Is there a gap in a qutrit chain with the moves 02 ↔ 20, 11 ↔ 21 and 12 ↔ 22?

Each site of an infinite chain has the states |0⟩, |1⟩, |2⟩, and H = Σhᵢ, where hᵢ acts on 2 consecutive sites as P₁ + P₂ + P₃ + P₄, with orthogonal projectors on
P₁: |02⟩ − 2|20⟩
P₂: |11⟩ + |21⟩
P₃: |12⟩ − 3|22⟩
P₄: |10⟩
Bound Δ, the infimum of the positive spectrum over all finite defects and domain walls between zero-energy states.

All bounds are rounded outwards (lower ones down, upper ones up). The percentage width comes from the printed bounds, as does the percentage after “at least”, which is rounded down.

The moves conserve the count N(1) + N(2). Up to period 3, the repeating pattern on which no term acts is 0.

Upper bounds. H maps a finite defect in such patterns only to other shapes and positions of it, and any positive level among these is at least Δ (z is the Bloch phase per step, tried at ±1). A search of hundreds of defects for low levels gave these examples:
- …000 1 000… cannot move. On it H = 1.
- …000 2 000… only hops, in steps of 1. On it 5H = 5 − 2z − 2z⁻¹. At z = 1 this is 1/5.

On 3 sites, h₁+h₂ splits the strings on which it acts into connected classes:
002 020 200: [[1,−2,0], [−2,5,−2], [0,−2,4]]/5, eigenvalues 0, 3/5, 7/5
010 (and 2 more with this spectrum): 1
011 021 201: [[5,5,0], [5,7,−4], [0,−4,8]]/10, characteristic polynomial x(10x² − 20x + 9), eigenvalues 0, (10 − √10)/10, (10 + √10)/10
012 022 102 120 202 220: [[1,−3,0,0,0,0], [−3,11,0,0,−4,0], [0,0,12,−4,0,0], [0,0,−4,9,0,−3], [0,−4,0,0,10,−4], [0,0,0,−3,−4,17]]/10, characteristic polynomial 6250x⁶ − 37500x⁵ + 85375x⁴ − 91500x³ + 45805x² − 8610x + 18, eigenvalues 0.00211, 0.518, 0.665, 1.33, …
110 210: [[3,1], [1,3]]/2, eigenvalues 1, 2
111 121 211 221: [[10,5,5,0], [5,6,0,−3], [5,0,10,5], [0,−3,5,14]]/10, characteristic polynomial 5x⁴ − 20x³ + 25x² − 10x + 1, eigenvalues 0.149, 0.474, 1.53, 1.85
112 122 212 222: [[6,−3,5,0], [−3,10,0,−3], [5,0,6,−3], [0,−3,−3,18]]/10, characteristic polynomial 125x⁴ − 500x³ + 625x² − 250x + 9, eigenvalues 0.0398, 0.721, 1.28, 1.96

A short certificate, checked exactly, is M = 0.45{h₁,h₂} + 0.45{h₂,h₃} + 0.1{h₃,h₄} + 0.6{h₁,h₃} + 0.4{h₂,h₄} + {h₁,h₄} + ΣᵢΣ_P aᵢ(P) Pᵢ ≥ 0, where h = ΣP:
projector | a₁, a₂, a₃, a₄ | 1 − Σa
P₁ | 0.2, 0.35, 0.2, 0.06 | 0.19
P₂ | −0.15, 0.3, 0.4, 0.26 | 0.19
P₃ | −0.2, 0.4, 0.3, 0.31 | 0.19
P₄ | 0.2, 0.4, 0.2, 0.01 | 0.19
The anticommutators have total weight 1 at each distance up to 3, as in H², and farther terms commute and have products ≥ 0. So the translates of M add up to at most H² − 0.19H, and Δ ≥ 0.19.

Lower bounds. Let εₘ be the least nonzero level of m consecutive terms with open ends. Terms more than 1 apart commute, so their products are ≥ 0, and ‖h‖ ≤ 1. Squaring the block and adding its translates, as Knabe did, then gives Δ ≥ (mεₘ − 1)/(m − 1), which no length below makes positive. More flexibly, a semidefinite program makes Σᵢⱼhᵢhⱼ/(m − |i − j|) − γΣhᵢ/m + Y⊗1 − 1⊗Y ≥ 0 on the block, where Y acts on the excited states of m − 1 terms, within each class of strings that they connect. Over all translates Y cancels and only distant products are missing, so H² ≥ γH and Δ ≥ γ.
m | largest matrix | εₘ ≥ | in the class of | unknowns in Y | γ | seconds
2 | 6 | 0.00211 | 012 | 4 | fails (≈ −0.91) | 0.01
3 | 16 | 0.00225 | 0012 | 53 | 0.199999 | 0.09
4 | 40 | 0.00226 | 00012 | – | not run | 0.01
5 | 120 | 0.00226 | 000012 | – | not run | 0.05
6 | 336 | 0.00226 | 0000012 | – | not run | 0.2

What mattered at m = 3. Each version of that inequality is limited by a worst block state (uncertified), whose products at distance 0, 1, … add up to about the best γ, in units of its energy. With Y = 0 it has 2, 51, 47% of its energy on successive terms, whereas Y forces equal shares.
version | % of its energy in the leading parts of h | products by distance | γ
Y = 0 | P₁: 58, P₃: 41, P₄: 1 | 1.000, −1.508, 0.045 | none
no products beyond distance 1 | P₂: 65, P₃: 35 | 1.000, −1.274 | none
full | P₁: 100 | 1.000, −0.800, ≈0 | 0.199999

So 0.199999 ≤ Δ ≤ 1/5, a width of under 0.001% of the upper bound. The level ε₆ ≤ 0.00227, with ≈0, ≈0, <1, 3, 52, 45% of its energy on successive terms, lies at least 98% below Δ: the ends put it inside the bulk gap.